Entropy of the five-colouring problem on a three-dimensional net with coordination 6

The infinite net has sites A and B in each cell (x,y,z). The bonds are A–A(1,0,0), A–B, A–B(0,−1,0), A–B(0,0,−1), A–B(0,−1,−1), B–B(0,1,0) and their translates, where a bare letter means cell 0. Each site has one of the colours a, b, c, d, e, and δᵢⱼ is 1 for equal colours and 0 otherwise. The Boltzmann weight has a factor (1 − δᵢⱼ) for each bond. Z sums these weights on a box of N sites with free boundaries. Bound p = lim (ln Z)/N, the entropy per site.

Bounds are rounded outwards (lower ones down, upper ones up). Gaps and percentages come from the printed numbers, unless stated otherwise.

Label sublattices by x + y mod 3, and give the states a, b, c, d, e independent probabilities (0, 0, 1/2, 0, 1/2) on A₀ and B₁; (1/2, 1/2, 0, 0, 0) on A₁ and B₂; (0, 0, 0, 1, 0) on A₂ and B₀, which breaks no exclusion. No state has an entropy above p, so p ≥ 0.4620.

Order the sites by z, then y, then x, then letter, and write the weight as a product of one factor W per site, which depends on that site and on a few earlier ones, its shield. Summing over the last site turns its W into a number R(shield), and so on backwards, so each site multiplies Z by between min R and max R. Moving a positive factor from some sites in one W to their translates in another leaves p unchanged, and can make R more even. Each site is numbered 0, and its shield 1, 2, … is the first k of its list, but always includes those before the semicolon, with which it interacts.
A: A(−1,0,0), B(0,−1,0), B(0,0,−1), B(0,−1,−1); B(1,−1,0), B(1,0,−1), B(1,−1,−1), B(0,1,−1), B(2,−1,0)
B: A, B(0,−1,0); B(0,1,−1), B(0,0,−1), B(−1,0,0), B(0,2,−1), B(1,−1,0), B(1,1,−1), B(−1,1,−1)
Shield states are listed up to permuting the colours. States that break an exclusion within the shield cannot occur, and are left out.

With nothing moved, only the sites that interact with site 0 matter.
A: With the exclusion already obeyed on 3–4, W = (1 − δ₀₁)(1 − δ₀₂)(1 − δ₀₃)(1 − δ₀₄), so R(aaab) = R(aaba) = R(abab) = R(abba) = 3, R(abcd) = 1, and otherwise R = 2.
B: With the exclusion already obeyed on 1–2, W = (1 − δ₀₁)(1 − δ₀₂), and R = 3 always.
Hence 1 × 3 ≤ e^(2p) ≤ 3 × 3, and 0.549 ≤ p ≤ 1.099.

At k = 4, move factors from 2,3 of A to 0,3 of B; 2,4 of A to 0,4 of B and 2,4 of B to 0,3 of B.
A: With the exclusion already obeyed on 3–4, W = (1 − δ₀₁)(1 − δ₀₂)(1 − δ₀₃)(1 − δ₀₄) · (2/3)^δ₂₃ · (1/2)^δ₂₄, so R(aaba) = R(abab) = 3×1/2 = 3/2, R(abbc) = 2×2/3 = 4/3, R(abcb) = R(abcd) = 2×1/2 = 1, and otherwise R = 2.
B: With the exclusion already obeyed on 1–2, 1–4 and 3–4, W = (1 − δ₀₁)(1 − δ₀₂) · (3/2)^δ₀₃ · 2^δ₀₄ · (3/4)^(δ₀₃ − δ₂₄), so R(abab) = R(abac) = R(abbc) = 3×4/3 = 4, R(abcb) = 3/2 + 2×4/3 = 25/6, R(abcd) = 9/8 + 2 + 1 = 33/8.
Hence 1 × 4 ≤ e^(2p) ≤ 2 × 25/6, and 0.693 ≤ p ≤ 1.061.

Next, arbitrary moved factors are optimized for each side separately, the lower one by a local search. The upper bound is then the Markov entropy decomposition, which replaces the entropy per site by that of a site given its shield. Gaps are relative to Δ ≈ 0.849, the midpoint of the best bounds.
k | shield states | p ≥ | p ≤ | gap/Δ | time
2 | 11 | 0.549 | 1.099 | 65% | 0.05 s
3 | 13 | 0.549 | 1.099 | 65% | 0.05 s
4 | 15 | 0.693 | 1.015 | 38% | 0.06 s
5 | 57 | 0.693 | 1.015 | 38% | 0.06 s
6 | 216 | 0.693 | 1.015 | 38% | 0.09 s
7 | 807 | 0.693 | 0.998 | 36% | 0.2 s
8 | 3,278 | 0.712 | 0.991 | 33% | 1 s
9 | 15,826 | 0.713 | 0.984 | 32% | 14 s

Adding B(0,0,−1) for B at k = 4 divides the gap by 1.7, while adding B(0,1,−1) for B at k = 3 doesn't change it to the digits shown. The Bethe approximation, 0.9400, is not excluded by the bounds. At k = 6, the upper bound is 1.099 with nothing moved, no better with one-site factors and 1.015 with pairs, as with all factors. Leaving one site that doesn't interact with site 0 out of a k = 6 shield raises the unrounded upper bound by these shares of Δ: for A, B(1,−1,0) under 0.001%, B(1,0,−1) under 0.001%; for B, B(0,1,−1) 9.9%, B(0,0,−1) 6.3%, B(−1,0,0) under 0.001%, B(0,2,−1) under 0.001%.